A donor with 21 nuclei, in a field

An electron spin 1/2 has H = 500 Sᶻ + Σ A S·I (model values, MHz) with 1 × ⁷⁵As (I = 3/2, A = 50), 2 × ²⁹Si (I = 1/2, A = 15), 2 × ²⁹Si (I = 1/2, A = 12), 4 × ²⁹Si (I = 1/2, A = 5) and 12 × ²⁹Si (I = 1/2, A = 3). Bound the lowest energy E at M = Sᶻ + Σ Iᶻ = −5, 0 and 4.

Bounds are rounded outwards (lower ones down, upper ones up), and the pieces' minima and the coefficients in Hψ/ψ are rounded down. Gains and percentages come from the printed bounds.

A star of bonds has no sign problem, so by Perron–Frobenius each group's total spin K is maximal in the lowest state, K = (3/2, 1, 1, 2, 6). Give each a piece A S·K + βSᶻ − μm, with m = Sᶻ + Kᶻ. These sum to H − μM if Σβ = 500 + 4μ, and then E ≥ μM + the sum of their minima. Their lower Breit–Rabi levels are −A/4 − μm − ½√(A²(K+½)² + 2Aβm + β²), or AK/2 ± β/2 − μm in the stretched states m = ±(K+½). With μ = 0, β = (301, 78, 63, 33, 25) gives E ≥ −193.263 − 47.797 − 38.529 − 22.109 − 22.141 = −323.839 at every M.

Barta's bound is E ≥ min Hψ/ψ for any ψ > 0, with the off-diagonal elements made negative. View a group as 2K qubits with n up, and take ψ = Π zⁿ. To the diagonal energy, flip-flops add −Σ|A|z(2K − n)/2 with the electron up, and −Σ|A|n/(2z) with it down.

M = −5. The basis state Sᶻ = −1/2, Kᶻ = (3/2, 1, 1, −2, −6) gives E ≤ −(500 + 50×3/2 + 15×1 + 12×1 − 5×2 − 3×6)/2 = −287. With μ = −5.8 the minima are:
  A = 50, β = 304, at m = 1: −12.5 + 5.8 − ½√(100² + 30400 + 304²) ≥ −188.920
  A = 15, β = 78, at m = 1/2: −3.75 + 2.9 − ½√(22.5² + 1170 + 78²) ≥ −44.897
  A = 12, β = 64, at m = −1/2: −3 − 2.9 − ½√(18² − 768 + 64²) ≥ −36.116
  A = 5, β = 12, at m = −5/2 (stretched): 5 − 6 − 14.5 ≥ −15.500
  A = 3, β = 18.8, at m = −13/2 (stretched): 9 − 9.4 − 37.7 ≥ −38.100
So E ≥ −188.920 − 44.897 − 36.116 − 15.500 − 38.100 + 29 = −294.533. With z = (4.86, 4.86, 4.78, 0.526, 0.261), Hψ/ψ is at least:
  electron up, Σn = 6: −319.718 + 146.5n₁ + 43.95n₂ + 34.68n₃ + 3.815n₄ + 1.891n₅, least at (0, 0, 0, 0, 6): −308.372
  electron down, Σn = 7: −185 − 30.145n₁ − 9.044n₂ − 7.256n₃ − 7.253n₄ − 7.248n₅, least at (3, 2, 2, 0, 0): −308.035
So E ≥ −308.372 by Barta. Diagonalizing 268 states certifies [−290.7393, −290.7392], with ⟨Kᶻ⟩ ≈ (1.49, 1.00, 1.00, −2.00, −6.00).

M = 0. The basis state Sᶻ = −1/2, Kᶻ = (3/2, 1, 1, 2, −5) gives E ≤ −(500 + 50×3/2 + 15×1 + 12×1 + 5×2 − 3×5)/2 = −298.5. With μ = −2 the minima are:
  A = 50, β = 276, at m = 1: −12.5 + 2 − ½√(100² + 27600 + 276²) ≥ −179.154
  A = 15, β = 72, at m = 1/2: −3.75 + 1 − ½√(22.5² + 1080 + 72²) ≥ −43.891
  A = 12, β = 58, at m = 1/2: −3 + 1 − ½√(18² + 696 + 58²) ≥ −35.106
  A = 5, β = 30, at m = 3/2: −1.25 + 3 − ½√(12.5² + 450 + 30²) ≥ −17.656
  A = 3, β = 56, at m = −11/2: −0.75 − 11 − ½√(19.5² − 1848 + 56²) ≥ −32.173
So E ≥ −179.154 − 43.891 − 35.106 − 17.656 − 32.173 = −307.98. With z = (4.6, 4.6, 4.6, 4.6, 4.6), Hψ/ψ is at least:
  electron up, Σn = 11: −413 + 140n₁ + 42n₂ + 33.6n₃ + 14n₄ + 8.4n₅, least at (0, 0, 0, 0, 11): −320.6
  electron down, Σn = 12: −185 − 30.435n₁ − 9.131n₂ − 7.305n₃ − 3.044n₄ − 1.827n₅, least at (3, 2, 2, 4, 1): −323.18
So E ≥ −323.18 by Barta. Diagonalizing 360 states certifies [−302.1799, −302.1798], with ⟨Kᶻ⟩ ≈ (1.49, 1.00, 1.00, 1.99, −4.99).

M = 4. The basis state Sᶻ = −1/2, Kᶻ = (3/2, 1, 1, 2, −1) gives E ≤ −(500 + 50×3/2 + 15×1 + 12×1 + 5×2 − 3×1)/2 = −304.5. With μ = −1.5 the minima are:
  A = 50, β = 266, at m = 1: −12.5 + 1.5 − ½√(100² + 26600 + 266²) ≥ −174.827
  A = 15, β = 70, at m = 1/2: −3.75 + 0.75 − ½√(22.5² + 1050 + 70²) ≥ −43.176
  A = 12, β = 56, at m = 1/2: −3 + 0.75 − ½√(18² + 672 + 56²) ≥ −34.391
  A = 5, β = 29, at m = 3/2: −1.25 + 2.25 − ½√(12.5² + 435 + 29²) ≥ −17.923
  A = 3, β = 73, at m = −1/2: −0.75 − 0.75 − ½√(19.5² − 219 + 73²) ≥ −38.549
So E ≥ −174.827 − 43.176 − 34.391 − 17.923 − 38.549 − 6 = −314.866. With z = (4.97, 4.97, 4.97, 11.9, 20.4), Hψ/ψ is at least:
  electron up, Σn = 15: −808.14 + 149.25n₁ + 44.775n₂ + 35.82n₃ + 32.25n₄ + 32.1n₅, least at (0, 0, 0, 3, 12): −326.19
  electron down, Σn = 16: −185 − 30.031n₁ − 9.01n₂ − 7.208n₃ − 2.711n₄ − 1.574n₅, least at (3, 2, 2, 4, 5): −326.243
So E ≥ −326.243 by Barta. Diagonalizing 312 states certifies [−308.2285, −308.2284], with ⟨Kᶻ⟩ ≈ (1.49, 1.00, 1.00, 1.99, −0.99).

Each bound's distance from the upper end of E's enclosure, relative to that end's gain below the basis state. The last two bounds optimize a log ψ that is quadratic in the n's:
M | gain | pieces | Barta | quadratic, lower | quadratic, upper
−5 | 3.7392 | 101% | 472% | −290.760 (0.56%) | −290.7392 (<0.01%)
0 | 3.6798 | 158% | 571% | −302.72 (15%) | −302.1796 (<0.01%)
4 | 3.7284 | 178% | 483% | −309.00 (21%) | −308.2280 (0.011%)